Certified correlations of a spin-½ Heisenberg strip with three sites, three squares and ten hexagons per cell

Each cell n ∈ ℤ has spins aₙ, bₙ and cₙ of length ½ (ħ = 1), and

H = Σₙ [aₙ·bₙ + aₙ·aₙ₊₁ + bₙ·bₙ₊₁ + bₙ·cₙ₊₁ + cₙ·cₙ₊₁ + cₙ·aₙ₊₂].

Bound the mean of O = aₙ·cₙ, averaged over n, in every ground state, and then other correlations.

Bounds are rounded outwards (lower ones down, upper ones up). Widths come from the printed bounds.

The spectrum of O runs from −0.75 to 0.25. A matrix-product state of bond dimension χ = 48 has energy at most U = −2.0325 per cell. A ground state of H is a trial state for H + tΣₙO, so if that operator's energy is at least L(t), then t⟨O⟩ ≥ L(t) − U.

For t = 2, that operator is the sum of the translates of

K = 0.3 a₂·b₂ + 0.7 a₃·b₃ + a₂·a₃ + 0.5 b₁·b₂ + 0.5 b₂·b₃ + 0.45 b₁·c₂ + 0.55 b₂·c₃ + 0.45 c₁·c₂ + 0.55 c₂·c₃ + c₁·a₃ + 0.7 a₂·c₂ + 1.3 a₃·c₃.

The lowest sectors of K begin at −2.543 for total spin 0, −2.98203 for 1 and −2.080 for 2. So ⟨O⟩ ≥ (−2.983 + 2.0325)/2 ≥ −0.476.

For t = −2, take

K = 0.7 a₂·b₂ + 0.3 a₃·b₃ + a₂·a₃ + 0.5 b₁·b₂ + 0.5 b₂·b₃ + 0.2 b₁·c₂ + 0.8 b₂·c₃ + 0.7 c₁·c₂ + 0.3 c₂·c₃ + c₁·a₃ − a₂·c₂ − a₃·c₃.

The lowest sectors of K begin at −2.042 for total spin 0, −2.2384 for 1 and −1.973 for 2. So ⟨O⟩ ≤ (−2.239 + 2.0325)/(−2) ≤ 0.104.

Averaged over translations, any state's density matrix on the consecutive sites a₁, b₁, c₁, a₂, b₂, c₂, a₃, b₃, c₃, a₄, b₄ (written a₁…b₄) has equal marginals on its first and last eight spins. Minimizing the energy over all such matrices, at round values of t picked with hindsight from the optimization below, gives:

t | L(t) | ⟨O⟩
−2 | −1.976 | ≤ −0.028
−1 | −1.997 | ≤ −0.035
−0.5 | −2.060 | ≤ 0.055
1 | −2.431 | ≥ −0.399
2 | −2.829 | ≥ −0.399
5 | −4.578 | ≥ −0.510

With t optimized for each side, and shown rounded, the interval closes as follows. Each row rests on separate certificates, which are not printed. Widths are fractions of the operator's spectral range.

best cluster tried of each length, by L(0) | L(0) | best t (lower, upper) | ⟨O⟩ | width | time
b₁…a₃ | −2.803 | 4.92, −3.9 | −0.700 to 0.183 | 88% | 0.05 s
c₁…c₃ | −2.505 | 2.88, −2.34 | −0.537 to 0.107 | 64% | 0.07 s
b₁…c₃ | −2.324 | 2.27, −2.18 | −0.465 to 0.045 | 51% | 0.1 s
b₁…a₄ | −2.155 | 1.39, −1.286 | −0.392 to −0.028 | 36% | 0.2 s
a₁…a₄ | −2.155 | 1.41, −1.33 | −0.389 to −0.039 | 35% | 0.5 s
a₁…b₄ | −2.155 | 1.41, −1.33 | −0.389 to −0.043 | 35% | 2 s

Without any U, a₁…b₄ allows −0.75 to 0.25; with U = −1.49999 (χ = 1), −0.607 to 0.194; with U = −1.682 (χ = 2), −0.552 to 0.134; with U = −1.91 (χ = 4), −0.460 to 0.033; with U = −2.009 (χ = 8), −0.405 to −0.026.

The same method bounds other means. The last two columns, from the density matrix that gives L(0) and from the trial state, are uncertified.

operator | spectral range | proved on a₁…b₄ | width | at L(0) | trial state
aₙ·bₙ | 1 | −0.554 to −0.150 | 40% | −0.359 | −0.339
bₙ·cₙ | 1 | 0.105 to 0.25 | 15% | 0.216 | 0.216
aₙ·cₙ | 1 | −0.389 to −0.043 | 35% | −0.215 | −0.200
aₙ·bₙ₊₁ | 1 | 0.089 to 0.25 | 16% | 0.250 | 0.199
aₙ·cₙ₊₁ | 1 | 0.059 to 0.25 | 19% | 0.216 | 0.183
aₙ·bₙ₊₂ | 1 | −0.495 to 0.003 | 50% | −0.359 | −0.161
aₙ·aₙ₊₃ | 1 | −0.480 to 0.020 | 50% | −0.215 | −0.159

The signs of ⟨aₙ·bₙ₊₂⟩ and ⟨aₙ·aₙ₊₃⟩ stay open.